Gap between bands −2 and −1 of a Dirac cone in a centred rectangular superlattice with plane group c2mm

In the infinite plane, H = σ·p + U + mσz with p = −i∇ and

U = 0
m = 0.5 − 0.3 C₁ − 0.2 C₂
C₁ = cos x cos y
C₂ = cos 2y

The coordinates are the phases of the reciprocal basis vectors b₁ and b₂, the second anticlockwise of the first, and energies are in units of ħ|b₁| times the cone's velocity. Reciprocal vectors G = (h, j) have integer entries with h + j even, and |G|² = h² + 0.5j². Number the bands in order as …, −1, 1, …, continuing from the bare cones. Bound Δ = min E₋₁(k) − max E₋₂(k).

Bounds, including those on ‖W‖ and |k| below, are rounded outwards (lower ones down, upper ones up). Percentages and bounds on Δ come from the printed numbers.

Subdivision and term-by-term estimates bound the two entries of W = U + mσz: 0 ≤ 0.5 − 0.3 C₁ − 0.2 C₂ ≤ 0.76 and −0.76 ≤ −0.5 + 0.3 C₁ + 0.2 C₂ ≤ 0. So ‖W‖ ≤ 0.76.

H has no lowest level, so a truncated matrix A gives no bound by itself. In the window |E| < 1.5, and for |k| ≤ 0.750, an omitted wave keeps a margin d = |G| − 0.750 − 0.76 − 1.5. If every d is positive, the omitted block of H − E has an inverse between ±1/d, even while W is being switched on. So by the Schur complement, with N states kept, bands −2 and −1 lie between levels N/2 − 1 and N/2 of A − R and the same levels of A + R, where R = Σ W|p⟩⟨p|W/d over the omitted states. A bound counts only if it falls inside the window. Where a coarse search puts the edges:

states | least d | E₋₂ at (1/2, 1/2), in A | certified | E₋₁ at (3/4, 0), in A | certified
18 | (√5.5 − 0.750) − 2.26 ≈ −0.66 | −0.8601 | no bound | −0.7477 | no bound
46 | (√12 − 0.750) − 2.26 ≈ 0.45 | −0.86011 | [−0.86022, −0.86000] | −0.75062 | [−0.75073, −0.75051]
86 | (√21.5 − 0.750) − 2.26 ≈ 1.63 | −0.86012 | [−0.86012, −0.86011] | −0.75062 | [−0.75063, −0.75062]

In A, E₋₁ is too high with 18 states. The lattice's symmetries, with the spin turned to match and time reversed for each reflection, leave 1/4 of the zone, a quadrilateral with corners Γ = (0, 0), (0, 1), (3/4, 0) and (1/4, 1).

k | bare cones | E₋₂ | E₋₁
Γ | −1.22, 0 | [−1.255, −1.254] | [−0.477, −0.476]
(1/2, 1/2) | −0.61, −0.61 | [−0.861, −0.860] | [−0.692, −0.691]
(0, 1) | −0.71, −0.71 | [−0.958, −0.957] | [−0.740, −0.739]
(3/4, 0) | −0.75, −0.75 | [−0.936, −0.935] | [−0.751, −0.750]

A is affine in k. On a triangle, the top Ritz value of A + R in the centre's states up to band −2 is convex, and so greatest at a corner. Six triangles give E₋₂ ≤ −0.801, as the worst cell keeps the better bound that the same test gave on a larger cell, from which it was cut:

corners | top Ritz value there | bound kept from a larger cell
Γ, (0, 1), (1/4, 1) | −1.185, −0.893, −0.867 | –
Γ, (1/4, 1/4), (1/8, 1/2) | −1.243, −1.034, −1.049 | –
Γ, (3/8, 0), (1/2, 1/2) | −1.230, −1.003, −0.788 | −0.801 on Γ, (3/4, 0), (1/2, 1/2)
(1/8, 1/2), (1/2, 1/2), (1/4, 1) | −1.026, −0.811, −0.891 | –
(1/4, 1/4), (1/2, 1/2), (1/8, 1/2) | −1.031, −0.805, −1.048 | –
(3/8, 0), (3/4, 0), (1/2, 1/2) | −0.973, −0.863, −0.815 | –

For E₋₁, add to A − R a large multiple of the projector on the centre's states up to band −2. By its rank, the least eigenvalue is still at most the level that bounds E₋₁. That is concave, and so least at a corner. Six triangles give E₋₁ ≥ −0.814:

corners | least eigenvalue there
Γ, (0, 1), (1/8, 1/2) | −0.487, −0.814, −0.593
Γ, (3/8, 0), (1/2, 1/2) | −0.484, −0.596, −0.750
Γ, (1/2, 1/2), (1/8, 1/2) | −0.484, −0.750, −0.594
(1/8, 1/2), (0, 1), (1/4, 1) | −0.631, −0.768, −0.791
(1/8, 1/2), (1/2, 1/2), (1/4, 1) | −0.620, −0.721, −0.804
(3/8, 0), (3/4, 0), (1/2, 1/2) | −0.625, −0.810, −0.719

Conversely, E₋₂ ≥ −0.860117 at (1/2, 1/2) and E₋₁ ≤ −0.750651 at about (0.244, 1.000), found by the bisection below, so Δ ≤ 0.109466. The slack is the distance to that, as a share of its size. Now bisect the worst cell repeatedly, each half keeping its parent's bound if that is better.

triangles | max E₋₂ ≤ | min E₋₁ ≥ | Δ ≥ | slack | time
6 + 6 | −0.801 | −0.814 | −0.013 | 112% | 0.1 s
24 + 24 | −0.849 | −0.761 | 0.088 | 20% | 0.5 s
100 + 100 | −0.860076 | −0.750652 | 0.109424 | 0.038% | 2.2 s

So 0.109424 ≤ Δ ≤ 0.109466. Discarding the cells whose bounds rule them out puts the maximum within 0.014 of (1/2, 1/2) and the minimum within 0.005 of (0.244, 1), up to symmetry, so the gap is indirect.